Entropy of the lattice gas with at most two particles to a bond on the square lattice

The infinite square lattice has a site at each integer (x,y). Bonds join sites that differ by (1,0) or (0,1). Each site holds n = 0 to 2 particles, and cᵢⱼ is 1 if nᵢ + nⱼ > 2 and otherwise 0. The Boltzmann weight has a factor (1 − cᵢⱼ) for each bond. Z sums these weights on a box of N sites with free boundaries. Bound p = lim (ln Z)/N, the entropy per site.

Bounds are rounded outwards (lower ones down, upper ones up). Gaps and percentages come from the printed numbers.

Give the states 0, 1, 2 independent probabilities (1/2, 1/2, 0) on every site, which breaks no exclusion. No state has an entropy above p, so p ≥ 0.6931.

Order the sites by y, then x, and write the weight as a product of one factor W per site, which depends on that site and on a few earlier ones, its shield. Summing over the last site turns its W into a number R(shield), and so on backwards, so each site multiplies Z by between min R and max R. Moving a positive factor from some sites in one W to their translates in another leaves p unchanged, and can make R more even. Site 0 is the origin, and its shield is the first k of 1, 2, … = (−1,0), (0,−1), (1,−1), (2,−1), (3,−1), (−2,0), (4,−1), (−3,0), (5,−1), (−4,0). States that break an exclusion within the shield cannot occur, and are left out.

With nothing moved, only the sites that interact with site 0 matter.
W = (1 − c₀₁)(1 − c₀₂), so R(00) = 3, R(01) = R(10) = R(11) = 2, and otherwise R = 1.
Hence 1 ≤ e^p ≤ 3, and 0.000 ≤ p ≤ 1.099.

At k = 2, move factors from 1 to 0 and 2 to 0.
W = (1 − c₀₁)(1 − c₀₂) · (9/10)^(2n₀² − n₁² − n₂²), so R(00) = 1 + 0.810 + 0.430 = 2.240, R(01) = R(10) = 1.111 + 0.900 = 2.011, R(02) = R(20) = 1.524, R(11) = 1.235 + 1 = 2.235, R(12) = R(21) = 1.694, R(22) = 2.323.
Hence, rounding outwards, 1.524 ≤ e^p ≤ 2.324, and 0.421 ≤ p ≤ 0.844.

At k = 3, move factors from 3 to 0; 1 to 0; 2 to 0 and 1,2 to 0,3.
With the exclusion already obeyed on 2–3, W = (1 − c₀₁)(1 − c₀₂) · (18/17)^(n₀ − n₃) · (9/11)^(n₀² − n₁²) · (21/25)^(n₀² − n₂²) · (14/11)^(n₀n₃ − n₁n₂) · (10/13)^(c₀₃ − c₁₂), so R(000) = 1.978, R(001) = 2.114, R(002) = 2.151, R(010) = 2.057, R(011) = 2.166, R(020) = 2.009, R(100) = 2.112, R(101) = 2.223, R(102) = 2.079, R(110) = 1.975, R(111) = 2.080, R(120) = 1.970, R(200) = 2.232, R(201) = 2.108, R(202) = 1.990, R(210) = 2.132, R(211) = 2.014, R(220) = 2.221.
Hence, rounding outwards, 1.970 ≤ e^p ≤ 2.232, and 0.678 ≤ p ≤ 0.803.

Next, arbitrary moved factors are optimized for each side separately, the lower one by a local search. The upper bound is then the Markov entropy decomposition, which replaces the entropy per site by that of a site given its shield. Gaps are relative to Δ ≈ 0.730, the midpoint of the best bounds.
k | shield states | p ≥ | p ≤ | gap/Δ | time
2 | 9 | 0.701 | 0.810 | 15% | 0.1 s
3 | 18 | 0.7256 | 0.7349 | 1.3% | 0.2 s
4 | 42 | 0.7286 | 0.7340 | 0.74% | 0.2 s
5 | 93 | 0.7288 | 0.7339 | 0.70% | 0.2 s
6 | 186 | 0.73005 | 0.73097 | 0.13% | 0.3 s
7 | 420 | 0.73012 | 0.73093 | 0.11% | 0.3 s
8 | 980 | 0.73038 | 0.73068 | 0.041% | 1 s
9 | 2,198 | 0.73040 | 0.73064 | 0.033% | 4 s
10 | 4,867 | 0.730462 | 0.730523 | 0.0084% | 32 s

Adding (1,−1) at k = 3 divides the gap by 12, while adding (3,−1) at k = 5 removes 5.6% of it. The Bethe approximation, 0.7281, lies 0.32% of Δ below the best lower bound. At k = 7, the upper bound is 1.099 with nothing moved, 0.8096 with one-site factors, 0.73216 with pairs, 0.73094 with triples and 0.73093 with four-site factors, as with all factors.

The local distribution that attains the k = 10 upper bound has, uncertified, ⟨nᵢ⟩ = 0.492, against 0.500 in the product state. With an added weight w^(nᵢ) for each site, w = 100/101 gives p ≤ 0.725634 and w = 101/100 gives p ≤ 0.735432. As p is convex in ln w, with slope ⟨nᵢ⟩, chords to p ≥ 0.730462 prove 0.485 ≤ ⟨nᵢ⟩ ≤ 0.500, averaged over sites.